Ising model on the checkerboard lattice, with J₁, J₂, J₄, W and h

The infinite checkerboard lattice consists of the integer points (x, y) with x + y odd, with metric R² = x² + y². Only symmetries that also keep the grid of points with x and y both even count. Each site has a spin σ = ±1, and H = Σ J σᵢσⱼ + Σ W σᵢσⱼσₖ − Σ h σᵢ, counting each pair once, with couplings labelled by symmetry class. W acts on every image of the right triangle (1,0), (0,1), (2,1) (2 per site).

class | R² | example | pairs per site
1 | 2 | (1,0) to (0,1) | 2
2 | 4 | (−1,0) to (1,0) | 1
4 | 10 | (3,0) to (0,1) | 4

Bound the ground-state energy per site, E₀, for (J₁, J₂, J₄, W, h) = (6, 1, −1, −1, 15), (4, 2, −1, 1, 8), (4, −1, −1, 1, 16), (−4, 3, 2, 1, 2) and (−20, 21, 17, 7, 124).

With spatial averages M = ⟨σ⟩, C = ⟨σᵢσⱼ⟩ and T = ⟨σᵢσⱼσₖ⟩, the energy per site is E = 2J₁C₁ + J₂C₂ + 4J₄C₄ + 2WT − hM. An inequality that holds in every state of a small cluster can be averaged over all the cluster's symmetry images. That makes it a linear constraint on these moments in any configuration, periodic or not. Below, a, b, c, … are the values on a cluster's sites, in order, and brackets give the classes of their pairs. Each step adds a constraint that the last optimum violates, and minimizes E again. The steps were picked from a wider search, with the final certificate known.

For (6, 1, −1, −1, 15), E = −15M + 12C₁ + C₂ − 4C₄ − 2T. Term by term, E ≥ −34 at the moments (M, C₁, C₂, C₄, T) = (1, −1, −1, 1, 1).
On the pair a (1,0), b (0,1) [in class 1], L₁ = ⟨(1−a)(1−b)⟩ = 1 − 2M + C₁ ≥ 0. It was −2 at the last optimum; now linear programming gives E ≥ −19 at (0, −1, −1, 1, 1).
On the triangle a (0,−1), b (3,0), c (0,1) [ac in class 2; ab, bc in 4], ⟨(a−b+c)²⟩ = 3 + 2C₂ − 4C₄ ≥ 1, as the sum is odd, so L₂ = 1 + C₂ − 2C₄ ≥ 0. It was −2; now E ≥ −17 at (0, −1, 1, 1, 1).
On (1,0), (3,0), (0,1) [ac in 1; ab in 2; bc in 4], (a−b+c)² ≥ 1 gives L₃ = 1 + C₁ − C₂ − C₄ ≥ 0. It was −2; now E ≥ −47/3 at (0, −1, −1/3, 1/3, 1).
On (−1,0), (1,0), (0,1) [ac, bc in 1; ab in 2], (a+b+c)² ≥ 1 gives L₄ = 1 + 2C₁ + C₂ ≥ 0. It was −4/3; now E ≥ −55/4 at (1/4, −1/2, 0, 1/2, 1).
On (1,0), (0,1), (2,1), add these lines, whose means follow the arrows:
  −(b + c) → −2M
  ab + ac → 2C₁
  −2abc → −2T
Over 2³ states the least sum is −2, so L₅ = 1 − M + C₁ − T ≥ 0. It was −3/4; now E ≥ −49/4 at (1/4, −1/2, 0, 1/2, 1/4).
On a (0,−1), b (1,0), c (3,0), d (0,1) [ab, bd in 1; ad, bc in 2; ac, cd in 4], ⟨(a+b−c+d−1)²⟩ = 5 − 4M + 4C₁ − 4C₄ ≥ 1, so L₆ = 1 − M + C₁ − C₄ ≥ 0. It was −1/4; now E ≥ −34/3 at (1/3, −1/3, −1/3, 1/3, 1/3).
On the square a (0,−1), b (−1,0), c (1,0), d (0,1) [ab, ac, bd, cd in 1; ad, bc in 2], ⟨(a+b+c+d−1)²⟩ = 5 − 8M + 8C₁ + 4C₂ ≥ 1, so L₇ = 1 − 2M + 2C₁ + C₂ ≥ 0. It was −2/3; now E ≥ −32/3 at (1/3, −1/3, 1/3, 1/3, 1/3).
On the parallelogram a (−1,0), b (1,0), c (0,1), d (2,1), add:
  −(b + c + d) → −3M
  ac + bc + bd → 3C₁
  −ad → −C₄
  −bcd → −T
Over 2⁴ states the least sum is −2, so L₈ = 2 − 3M + 3C₁ − C₄ − T ≥ 0. It was −2/3; now E ≥ −19/2 at (1/2, 0, 0, 1/2, 0).
The certificate is E + 19/2 = 3L₁ + (1/4)L₂ + (3/2)L₆ + (3/4)L₇ + 2L₈, in which no term is negative. From above, a search of periodic cells suggests σ = −1 only at (3,0), (−2,1), (0,1), (3,2), with periods (4,4), (4,−4) (16-site 2√2×2√2 cell). Per cell 16 of 32, 8 of 16 and 16 of 64 pairs are antiparallel, which matches the optimum, so E₀ = −19/2.
Relative to the ordering energy (a uniformly random configuration’s energy minus this one’s), 19/2, the gap went 258%, 100%, 79%, 65%, 45%, 29%, 19%, 12%, 0, and dropping one constraint reopens it to 26% (L₁), 5.3% (L₂), 3.2% (L₆), 5.3% (L₇) or 12% (L₈). For general couplings the multipliers are h − 2J₁ on L₁, (2J₂ + h − 4J₁ − 4J₄ − 4W)/4 on L₂, (4J₁ − 2J₂ − 4J₄ + 8W − h)/2 on L₆, (4J₁ + 2J₂ + 4J₄ + 4W − h)/4 on L₇ and −2W on L₈. Varying h alone, the proof holds for 14 ≤ h ≤ 18. Above 18 the structure is beaten by σ = +1 everywhere, with moments (1, 1, 1, 1, 1).

For (4, 2, −1, 1, 8), E = −8M + 8C₁ + 2C₂ − 4C₄ + 2T. With L₁ to L₈, E ≥ −8 at (1/2, 0, 0, 1/2, −1).
On the square a (1,0), b (0,1), c (2,1), d (1,2), add:
  ab + ac + bd + cd → 4C₁
  2(abc + abd + acd + bcd) → 8T
Over 2⁴ states the least sum is −4, so L₉ = 1 + C₁ + 2T ≥ 0. It was −1; now E ≥ −7 at (1/2, 0, 0, 1/2, −1/2).
The certificate is E + 7 = L₁ + (1/2)L₂ + 3L₆ + (3/2)L₇ + L₉. Take σ = −1 only where 3x + y ≡ 1 mod 8 (8-site cell). Per cell 8 of 16, 4 of 8 and 8 of 32 pairs are antiparallel, which matches the optimum, so E₀ = −7.
Relative to the ordering energy, 7, the gap went 14%, 0, and dropping one constraint reopens it to 7.1% (L₁), 14% (L₂), 8.6% (L₆), 14% (L₇) or 14% (L₉). The simpler choice of σ = −1 only at (0,1), with periods (2,2), (2,−2) (4-site √2×√2 cell) has moments (1/2, 0, 0, 0, −1/2), so the certificate's nonzero terms are L₂ = 1 and L₆ = 1/2, and it lies (1/2)·1 + 3·(1/2) = 2 above the lower bound.

For (4, −1, −1, 1, 16), E = −16M + 8C₁ − C₂ − 4C₄ + 2T. With L₁ to L₉, E ≥ −15 at (1, 1, 1, 1, −1).
On the sites of L₅, add:
  −(b + c) → −2M
  −(ab + ac) → −2C₁
  2abc → 2T
Over 2³ states the least sum is −2, so L₁₀ = 1 − M − C₁ + T ≥ 0. It was −2; now E ≥ −23/2 at (1/2, 0, 1/2, 1/2, −1/2).
The certificate is E + 23/2 = (45/8)L₁ + L₃ + 3L₆ + (1/8)L₉ + (7/4)L₁₀. Take σ = −1 only at (0,−1), (3,0), (0,1), (1,4), with periods (4,4), (4,−4) (16-site 2√2×2√2 cell). Per cell 16 of 32, 4 of 16 and 16 of 64 pairs are antiparallel, which matches the optimum, so E₀ = −23/2.
Relative to the ordering energy, 23/2, the gap went 30%, 0, and dropping one constraint reopens it to 20% (L₁), 4.3% (L₃), 4.3% (L₆), 1.4% (L₉) or 30% (L₁₀). For general couplings the multipliers are (4J₁ − 3J₂ + 20J₄ − 2W + 3h)/8 on L₁, −J₂ on L₃, J₂ − 4J₄ on L₆, (4J₁ + J₂ + 4J₄ + 6W − h)/8 on L₉ and (2W + h − 4J₁ − J₂ − 4J₄)/4 on L₁₀. Varying h alone, the proof holds for 9 ≤ h ≤ 17. Above 17 the structure is beaten by σ = +1 everywhere, with moments (1, 1, 1, 1, 1).

For (−4, 3, 2, 1, 2), E = −2M − 8C₁ + 3C₂ + 8C₄ + 2T. With L₁ to L₁₀, E ≥ −19 at (1, 1, −1, −1, 1).
On (3,0), (0,1) [in class 4], L₁₁ = ⟨(1−a)(1−b)⟩ = 1 − 2M + C₄ ≥ 0. It was −2, but (0, 1, −1, −1, 0) still reaches −19.
On the sites of L₄, (a+b−c)² ≥ 1 gives L₁₂ = 1 − 2C₁ + C₂ ≥ 0. It was −2; now E ≥ −13 at (0, 1, 1, −1, 0).
On the sites of L₃, (b+c−a)² ≥ 1 gives L₁₃ = 1 − C₁ − C₂ + C₄ ≥ 0. It was −2, but (0, 1/3, −1/3, −1, −2/3) still reaches −13.
On the sites of L₂, (a+b+c)² ≥ 1 gives L₁₄ = 1 + C₂ + 2C₄ ≥ 0. It was −4/3; now E ≥ −9 at (1/4, 1/2, 0, −1/2, −1/4).
On the sites of L₈, add:
  b − (c + d) → −M
  −(ac + bc + bd) → −3C₁
  ad → C₄
  bcd → T
Over 2⁴ states the least sum is −2, so L₁₅ = 2 − M − 3C₁ + C₄ + T ≥ 0. It was −1/2; now E ≥ −8 at (1/4, 1/2, 0, −1/2, 1/4).
The certificate is E + 8 = (3/4)L₁₂ + (1/2)L₁₃ + (11/4)L₁₄ + 2L₁₅. Take σ = −1 only where x − y ≡ 1, 3 mod 8 (8-site cell). Per cell 4 of 16, 4 of 8 and 24 of 32 pairs are antiparallel, and the moments are (0, 1/2, 0, −1/2, 0), so E₀ = −8.
Relative to the ordering energy, 8, the gap went 138%, 138%, 63%, 63%, 13%, 0, and dropping one constraint reopens it to 13% (L₁₂), 13% (L₁₃), 55% (L₁₄) or 13% (L₁₅). The simpler choice of σ = −1 only where x − y ≡ 0 mod 3 (6-site cell) has moments (1/3, 1/3, −1/3, −1/3, 1/3), so the certificate's nonzero terms are L₁₃ = 2/3 and L₁₅ = 2/3, and it lies (1/2)·(2/3) + 2·(2/3) = 5/3 above the lower bound.

For (−20, 21, 17, 7, 124), E = −124M − 40C₁ + 21C₂ + 68C₄ + 14T. With L₁ to L₁₅, E ≥ −447/5 at (2/5, 1/5, −3/5, −1/5, −2/5).
On (−1,0), (1,0) [in class 2], L₁₆ = ⟨(1−a)(1−b)⟩ = 1 − 2M + C₂ ≥ 0. It was −2/5; now E ≥ −89 at (1/3, 1/3, −1/3, −1/3, −1/3).
On a (0,−1), b (3,0), c (0,1), d (2,1), e (1,2), add:
  −(a + b + c) → −3M
  −(bd + de) → −2C₁
  ac → C₂
  2ab + ae + bc → 4C₄
  be − ad → 0, in a further class 3, with R² = 8
  cde → T
Over 2⁵ states the least sum is −3, so L₁₇ = 3 − 3M − 2C₁ + C₂ + 4C₄ + T ≥ 0. It was −2/3; now E ≥ −85 at (3/7, 3/7, −1/7, −1/7, −1/7).
On a cluster of 10 sites, optimized weights (not listed), checked on all 2¹⁰ states, give L₁₈ = 14 − 18M − 10C₁ + 5C₂ + 12C₄ + 3T ≥ 0. It was −6/7; now E ≥ −82 at (1/2, 1/2, 0, 0, 0).
The certificate is E + 82 = (7/2)L₁₀ + 26L₁₁ + (3/4)L₁₂ + (11/4)L₁₆ + (7/2)L₁₈. Take σ = −1 only at (1,0), (0,1), (2,1), (1,2), with periods (4,4), (4,−4) (16-site 2√2×2√2 cell). Per cell 8 of 32, 8 of 16 and 32 of 64 pairs are antiparallel, which matches the optimum, so E₀ = −82.
Relative to the ordering energy, 82, the gap went 9.0%, 8.5%, 3.7%, 0, and dropping one constraint reopens it to 1.4% (L₁₀), 15% (L₁₁), 1.9% (L₁₆) or 3.7% (L₁₈). Dropping just L₁₂ costs nothing. As T = (1/2)L₁₀ − 2L₁₁ − (13/12)L₁₂ + (1/4)L₁₆ + (1/6)L₁₈, any configuration within ε of E₀ has −(13/9)ε ≤ T ≤ (1/7)ε.

The searches whose results were kept took 1 s.